Proving the ground-state spin of a ligand-centred triangle of ions of spin 1/2, 1 and 1, with an extra electron as the hopping varies

The cluster has seven orbitals and 10 electrons, with model parameters in eV:
- ion A: orbital d₁ at ε = −1; U = 4
- ions B and C: orbitals d₁ and d₂ at ε = −3.4; U = 4, J = 0.8
- ligand L: orbitals x and y at ε = 0; no interaction
Each atom has Σ εᵢnᵢ + U Σ nᵢ↑nᵢ↓, plus Kanamori's (U − 5J/2)nᵢnⱼ − 2J Sᵢ·Sⱼ + J(c†ᵢ↑c†ᵢ↓cⱼ↓cⱼ↑ + h.c.) for each pair of its orbitals. The hopping −t Σσ (c†ᵢσ cⱼσ + h.c.) has t = 1 for A(d₁)–L(x); t = −0.5 for B(d₁)–L(x) and C(d₁)–L(x); t = 0.87 for B(d₁)–L(y); t = −0.87 for C(d₁)–L(y).

Let H(λ) be this Hamiltonian with every hopping multiplied by λ. E(S) is the finite model's lowest energy with 10 electrons and total spin S. Which spin is lowest at each point of 0.8 ≤ λ ≤ 2.4?

Lower bounds are rounded down, intervals where the spin is proved are rounded inwards, and those that contain a crossing outwards. Percentages come from the printed intervals.

Values on a grid prove nothing in between, but each E is a minimum of functions linear in λ, and so is concave. It therefore lies above the chord through any two lower bounds, between their points, and below the straight line ⟨H(λ)⟩ of any one trial state, whose slope is that state's hopping energy per unit λ. The lower bounds below come from verified Cholesky factorizations (the numbers of multiplets are 196 for S = 0, 210 for S = 1 and 35 for S = 2; 0.5 s in all), and the lines from the lowest state at each point, rounded upwards.

λ | E(0) ≥ | line above E(0) | E(1) ≥ | line above E(1) | E(2) ≥ | line above E(2)
0.8 | −8.9542 | −7.8715 − 1.3532λ | −8.9545 | −7.8661 − 1.3604λ | −8.9858 | −7.9099 − 1.3447λ
1 | −9.2550 | −7.6046 − 1.6502λ | −9.2584 | −7.5804 − 1.6779λ | −9.2766 | −7.7216 − 1.5548λ
1.1 | −9.4270 | −7.4583 − 1.7896λ | −9.4340 | −7.4171 − 1.8335λ | −9.4366 | −7.6296 − 1.6425λ
1.2 | −9.6127 | −7.3057 − 1.9223λ | −9.6250 | −7.242 − 1.9857λ | −9.6048 | −7.5404 − 1.7202λ
1.34 | −9.8941 | −7.085 − 2.0962λ | −9.9175 | −6.9826 − 2.1901λ | −9.8524 | −7.4214 − 1.8141λ
1.5 | −10.2443 | −6.828 − 2.2774λ | −10.2854 | −6.6775 − 2.4052λ | −10.1500 | −7.2947 − 1.9034λ
1.7 | −10.7203 | −6.508 − 2.4777λ | −10.7904 | −6.3067 − 2.6374λ | −10.5401 | −7.1509 − 1.9935λ
1.793 | −11.0387 | −4.0321 − 3.9076λ | −11.0401 | −6.1446 − 2.7303λ | −10.7271 | −7.0894 − 2.0287λ
1.8 | −11.0660 | −4.0219 − 3.9133λ | −11.0592 | −6.1327 − 2.7369λ | −10.7413 | −7.0849 − 2.0312λ
2.4 | −13.5320 | −3.2832 − 4.2702λ | −12.8358 | −5.3093 − 3.136λ | −12.0121 | −6.7611 − 2.1878λ

The lines above E(0) from λ = 1.8 and 2.4 meet at λ ≈ 2.06977, at a height of −12.1215. The nearest rival chord, under E(1), is at −11.8580 there and clears both ends too, so S = 0 on that whole interval. Between λ = 1.1 and 1.2, the chord under E(1) minus the line −7.6296 − 1.6425λ above E(2) goes from 0.00235 to −0.0244, which gives S = 2 from 1.1 up to 1.1087. Between λ = 1.7 and 1.793, the chord under E(0) minus the line −6.3067 − 2.6374λ above E(1) goes from 0.06998 to −0.0031418, which gives S = 1 from 1.7 up to 1.789. Between λ = 1.8 and 1.793, the chord under E(1) minus the line −4.0219 − 3.9133λ above E(0) goes from 0.00664 to −0.0016531, which gives S = 0 from 1.8 down to 1.7944. The points were chosen one at a time, each near the middle of a stretch that was still open, skipping any where the two lowest E(S) nearly tie numerically at both ends. Using every interval's chords and the lines from its two ends, they decide this much:

point added | proved | share of the range left open
0.8 and 2.4 | S = 2 on (0.8, 0.82); S = 0 on (2.03, 2.4) | 76%
1.5 | S = 2 on (0.8, 0.85); S = 1 on (1.43, 1.53); S = 0 on (1.92, 2.4) | 61%
1 | S = 2 on (0.8, 1.03); S = 1 on (1.41, 1.53); S = 0 on (1.92, 2.4) | 48%
1.8 | S = 2 on (0.8, 1.03); S = 1 on (1.41, 1.62); S = 0 on (1.8, 2.4) | 35%
1.2 | S = 2 on (0.8, 1.06); S = 1 on (1.15, 1.3) and (1.37, 1.62); S = 0 on (1.8, 2.4) | 21%
1.7 | S = 2 on (0.8, 1.06); S = 1 on (1.15, 1.3) and (1.37, 1.79); S = 0 on (1.8, 2.4) | 11%
1.1 | S = 2 on (0.8, 1.108); S = 1 on (1.118, 1.301) and (1.364, 1.79); S = 0 on (1.795, 2.4) | 4.9%
1.34 | S = 2 on (0.8, 1.108); S = 1 on (1.118, 1.79); S = 0 on (1.795, 2.4) | 0.94%
1.793 | S = 2 on (0.8, 1.1087); S = 1 on (1.1175, 1.7941); S = 0 on (1.7944, 2.4) | 0.57%

The quintet and the triplet cross somewhere in 1.1087 ≤ λ ≤ 1.1175. At λ = 1.1 their lines' slopes are −1.6425 and −1.8335, so raising λ favours the triplet. The triplet and the singlet cross somewhere in 1.7941 ≤ λ ≤ 1.7944. At λ = 1.793 their lines' slopes are −2.7303 and −3.9076, so raising λ favours the singlet.